Free energy of a sixteen-vertex model on the square lattice

Each edge of the infinite square lattice is empty (0) or carries a bond (1). A vertex has Boltzmann weight 2 with no bond, two bonds in line or four bonds; 3 with one bond; 1 with three bonds; and is otherwise forbidden. Bound κ = lim Z^(1/N), where Z sums these weights on a rectangle of N vertices, with the outgoing edges free. The free energy per vertex is −kT ln κ.

Bounds are rounded outwards (lower ones down, upper ones up). Gaps and percentages come from the printed numbers.

Let λₙ and μₙ be the growth factors of Z per row on an open strip and on a cylinder, with rows of n vertices. Building Z column by column instead uses a matrix S that is symmetric, because the weights are mirror symmetric. Rayleigh's principle for S, with half of a strip as trial vector, gives κ^(n−m) ≥ λₙ/λₘ for even m < n, and tr Sⁿ gives κⁿ ≤ μₙ for even n (Calkin–Wilf).

Each growth factor is the top eigenvalue of a transfer matrix T, in which a row stands for the n edges that lead to the next. Rows equivalent under spatial symmetry form one class. Entry (i, j) sums the weights of all rows of class j that can follow one of class i. Rows that are forbidden, or that nothing can follow, are left out.

With no vertices a row is one free edge, so λ₀ = 2.
Strip of 1, on 0, 1: T = [10 4; 4 6], so λ₁ = 8 + 2√5 ≈ 12.472.
Strip of 2, on 00, 01, 11: T = [50 40 10; 20 40 12; 10 24 18] maps (27, 17, 11) to (2140, 1352, 876), so 2140/27 ≤ λ₂ ≤ 876/11. Numerically, λ₂ ≈ 79.401.
Cylinder of 2, joined both ways round, on 00, 01, 11: T = [26 16 10; 8 24 8; 10 16 10] has the characteristic factor x³ − 60x² + 768x − 1792, so μ₂ ≈ 43.172.
Strip of 3, on 000, 001, 010, 011, 101, 111: T = [250 200 100 100 38 28; 100 188 50 88 60 30; 100 100 150 120 28 26; 50 88 60 116 30 36; 38 120 28 60 90 36; 28 60 26 72 36 54] maps (35, 22, 23, 15, 14, 10) to (17762, 11246, 11602, 7586, 7134, 5022), so 5022/10 ≤ λ₃ ≤ 11246/22. Numerically, λ₃ ≈ 507.81.
Cylinder of 3, on 000, 001, 011, 111: T = [124 156 60 28; 52 116 84 20; 20 84 84 20; 28 60 60 28] maps (50, 33, 23, 20) to (13288, 8760, 6104, 5320), so 6104/23 ≤ μ₃ ≤ 5320/20. Numerically, μ₃ ≈ 265.57.
Strip of 4, on 0000, 0001, 0010, 0011, 0101, 0110, 0111, 1001, 1011, 1111: T = [1250 1000 1000 500 380 250 280 202 184 82; 500 952 440 392 392 140 232 300 264 84; 500 440 1000 440 440 300 280 92 200 68; 250 392 440 532 268 130 248 114 264 90; 190 392 440 268 532 150 248 150 264 78; 250 280 600 260 300 450 360 82 136 74; 140 232 280 248 248 180 344 84 168 108; 202 600 184 228 300 82 168 450 360 90; 92 264 200 264 264 68 168 180 360 108; 82 168 136 180 156 74 216 90 216 162] maps (40, 25, 26, 17, 17, 18, 12, 16, 11, 8) to (129732, 82248, 84936, 55604, 54044, 57940, 38536, 52212, 35400, 25764), so 54044/17 ≤ λ₄ ≤ 82248/25. Numerically, λ₄ ≈ 3251.2.
Cylinder of 4, on 0000, 0001, 0011, 0101, 0111, 1111: T = [626 992 520 188 224 82; 248 728 416 208 280 56; 130 416 424 140 288 50; 94 416 280 308 288 46; 56 280 288 144 280 56; 82 224 200 92 224 82] maps (59, 39, 27, 26, 19, 16) to (100118, 65880, 45254, 43546, 31960, 26934), so 43546/26 ≤ μ₄ ≤ 100118/59. Numerically, μ₄ ≈ 1686.5.

Each eigenvalue lies between a Rayleigh quotient and the largest ratio (Tv)ᵢ/vᵢ of a positive vector (Collatz–Wielandt), and what follows uses those enclosures unrounded, or the exact values. The table skips some odd n, takes the best m, and gives the least gap so far in ln κ over the estimated entropy, Δ ≈ 0.986 per vertex.
n | m | κ ≥ | κ ≤ | gap/Δ | time
1 | 0 | 6.2360 | – | – | <0.01 s
2 | 0 | 6.3008 | 6.5706 | 4.3% | <0.01 s
3 | 2 | 6.3954 | – | 2.7% | <0.01 s
4 | 2 | 6.3989 | 6.4084 | 0.15% | <0.01 s
5 | 4 | 6.4041 | – | 0.068% | <0.01 s
6 | 4 | 6.40431 | 6.40479 | 0.0076% | <0.01 s
8 | 6 | 6.404640 | 6.404666 | 0.00041% | <0.01 s
10 | 8 | 6.4046600 | 6.4046616 | 2.5×10⁻⁵% | <0.01 s
12 | 10 | 6.404661262 | 6.404661348 | 1.4×10⁻⁶% | 0.03 s
13 | 12 | 6.404661331 | – | 2.7×10⁻⁷% | 0.02 s

In ln κ, the row n = 4 lies 0.091% of Δ below the best lower bound and 0.059% above the best upper one, whereas the naive λ₄^(1/4) = 7.551 lies 17% above the upper.

Altogether 6.404661331 ≤ κ ≤ 6.404661348, so 1.8570260582 ≤ ln κ ≤ 1.8570260609. Averaging each vertex weight independently, like Pauling, gives κ ≈ 4 × 24/16 = 6.0000, whose logarithm lies 6.6% of Δ below the lower bound.